How many s, p, d, f and g electrons does Bk²⁶⁺ have?

The berkelium ion Bk²⁶⁺ has 71 electrons and a fixed nucleus, with H = Σᵢ(−½∇ᵢ² − 97/rᵢ) + W (continuum, nonrelativistic, atomic units), where W sums 1/rᵢⱼ over 2485 pairs. Let n count the electrons with orbital angular momentum l. Bound ⟨n⟩ in an exact ground state, of energy E.

Bounds are rounded outwards (lower ones down, upper ones up). The gap and percentages come from the printed numbers.

The Hartree–Fock determinant [Xe] 4f¹⁴ 5d³ ⁴F gives E ≤ −28838. So for any number t, a lower bound L on H + tn gives, in the ground state, t⟨n⟩ ≥ L − E ≥ L + 28838. Smearing the 71 electrons to Gaussians of width s lowers their repulsion, and their difference from a screening charge (charges q shaped like exp(−r²/a²)) has a positive Coulomb energy. Dropping that square gives Onsager's inequality W ≥ Σᵢu(rᵢ) − D, with u(r) = maxₛ[Σq erf(r/√(a² + s²))/r − 1/(√(2π)s)] and D = ΣΣqq′/√(π(a² + a′²)). That leaves independent electrons, whose lowest levels we add up. At t = 0, (q, a) = (3.2, 0.02), (13, 0.071), (31.6, 0.21), (22.9, 0.47) gives D ≤ 9232.94 (the unrounded sum of self-energies near 204, 950, 1897, 445 and cross terms near 636, 541, 176, 2091, 707, 1586). At a few radii, with one term for each Gaussian and the smeared electron's self-energy last, adding the terms as rounded:

r | best s | u(r) | screened charge 97 − ru
0.01 | 0.011 | 149 + 203 + 169 + 55 − 36 = 540 | 91.6
0.03 | 0.016 | 96 + 191 + 168 + 55 − 25 = 485 | 82.5
0.1 | 0.035 | 32.0 + 120.4 + 155.9 + 54.0 − 11.4 = 350.9 | 61.9
0.3 | 0.083 | 10.7 + 43.3 + 99.0 + 47.8 − 4.8 = 196.0 | 38.2
1 | 0.36 | 3.20 + 13.00 + 31.58 + 22.51 − 1.11 = 69.18 | 27.8

Lower bounds on the filled levels of −½∇² − 97/r + u are 1s² −4180.25, 2s² −760.54, 2p⁶ −740.07, 3s² −216.45, 3p⁶ −205.91, 3d¹⁰ −185.68, 4s² −75.50, 4p⁶ −70.41, 4d¹⁰ −60.75, 4f¹⁴ −47.30, 5s² −34.28, 5p⁶ −32.04, 5d³ −27.94, so E ≥ −20034.94 − 9232.94 ≥ −29268. That gap, 430 or 1.5% of the upper bound's size, gets divided by t, so t can't be small, while a large t distorts the atom.

The term tn shifts every level of one l by t, so t > 0 bounds the count from below and t < 0 from above. Each time the screening is refitted and the levels are refilled. An l that the determinant leaves empty is only lowered. The table has the best t tried from a round series, and, if that gives information, a smaller and a larger one.

l | t | L | count
s | 100 | −28560 | ≥ 2.7
s | 200 | −27976 | ≥ 4.3
s | 500 | −26776 | ≥ 4.1
s | −30 | −29649 | ≤ 27.1
s | −70 | −30487 | ≤ 23.6
s | −150 | −33514 | ≤ 31.2
p | 100 | −27753 | ≥ 10.8
p | 200 | −26585 | ≥ 11.2
p | 500 | −24784 | ≥ 8.1
p | −20 | −29787 | ≤ 47.5
p | −50 | −30719 | ≤ 37.7
p | −100 | −32901 | ≤ 40.7
d | 70 | −28143 | ≥ 9.9
d | 150 | −27343 | ≥ 9.9
d | 300 | −26911 | ≥ 6.4
d | −20 | −29840 | ≤ 50.1
d | −50 | −30892 | ≤ 41.1
d | −100 | −33239 | ≤ 44.1
f | 5000 | −28855 | ≥ −0.1 (no information)
f | −20 | −29672 | ≤ 41.7
f | −50 | −30455 | ≤ 32.4
f | −100 | −32414 | ≤ 35.8
g | −20 | −29334 | ≤ 24.8
g | −50 | −29805 | ≤ 19.4
g | −100 | −31455 | ≤ 26.2

With the s levels raised by 200, (q, a) = (3.1, 0.02), (12.8, 0.07), (30.4, 0.21), (24.5, 0.5) gives D ≤ 8884.53 and, per electron, the lower bounds 1s² −3990.97, 2p⁶ −749.08, 2s² −569.27, 3p⁶ −212.71, 3d¹⁰ −192.91, 4p⁶ −74.04, 4d¹⁰ −64.51, 4f¹⁴ −51.41, 5p⁶ −33.27, 5d⁹ −29.10, so H + tn ≥ −19090.92 − 8884.53 ≥ −27976. Compared with t = 0, the filling has 6 more in 5d, with 2 fewer in 3s, 2 fewer in 4s and 2 fewer in 5s. Hence the s count is ≥ (−27976 + 28838)/200 ≥ 4.3.

With the p levels raised by 200, (q, a) = (2.4, 0.018), (11.2, 0.063), (25.9, 0.19), (31.3, 0.5) gives D ≤ 8242.32 and, per electron, the lower bounds 1s² −4215.54, 2s² −787.72, 2p⁶ −568.60, 3s² −235.45, 3d¹⁰ −206.91, 4s² −85.57, 4d¹⁰ −71.50, 4f¹⁴ −59.00, 5s² −37.78, 5d¹⁰ −31.28, 5f¹¹ −25.77, so H + tn ≥ −18342.09 − 8242.32 ≥ −26585. Compared with t = 0, the filling has 7 more in 5d and 11 more in 5f, with 6 fewer in 3p, 6 fewer in 4p and 6 fewer in 5p. Hence the p count is ≥ (−26585 + 28838)/200 ≥ 11.2.

With the d levels lowered by 50, (q, a) = (3.6, 0.021), (15.3, 0.078), (29.7, 0.23), (21.9, 0.73) gives D ≤ 8234.36 and, per electron, the lower bounds 1s² −4197.29, 2s² −779.20, 2p⁶ −758.48, 3d¹⁰ −254.62, 3s² −235.15, 3p⁶ −224.65, 4d¹⁰ −125.01, 4s² −89.35, 5d¹⁰ −84.72, 4p⁶ −84.35, 6d¹⁰ −69.37, 4f⁵ −62.62, so H + tn ≥ −22657.16 − 8234.36 ≥ −30892. Compared with t = 0, the filling has 7 more in 5d and 10 more in 6d, with 9 fewer in 4f, 2 fewer in 5s and 6 fewer in 5p. Hence the d count is ≤ (−30892 + 28838)/(−50) ≤ 41.1.

Taking the best rows, and that each count lies between 0 and 71:

l | determinant | certified
s | 2 + 2 + 2 + 2 + 2 | 4.3 to 23.6
p | 6 + 6 + 6 + 6 | 11.2 to 37.7
d | 10 + 10 + 3 | 9.9 to 41.1
f | 14 | 0.0 to 32.4
g | 0 | 0.0 to 19.4

The lower bounds account for 25.4 of the 71 electrons, or 36%. The table shows a positive mean count for s, p and d, and leaves that open for f and g.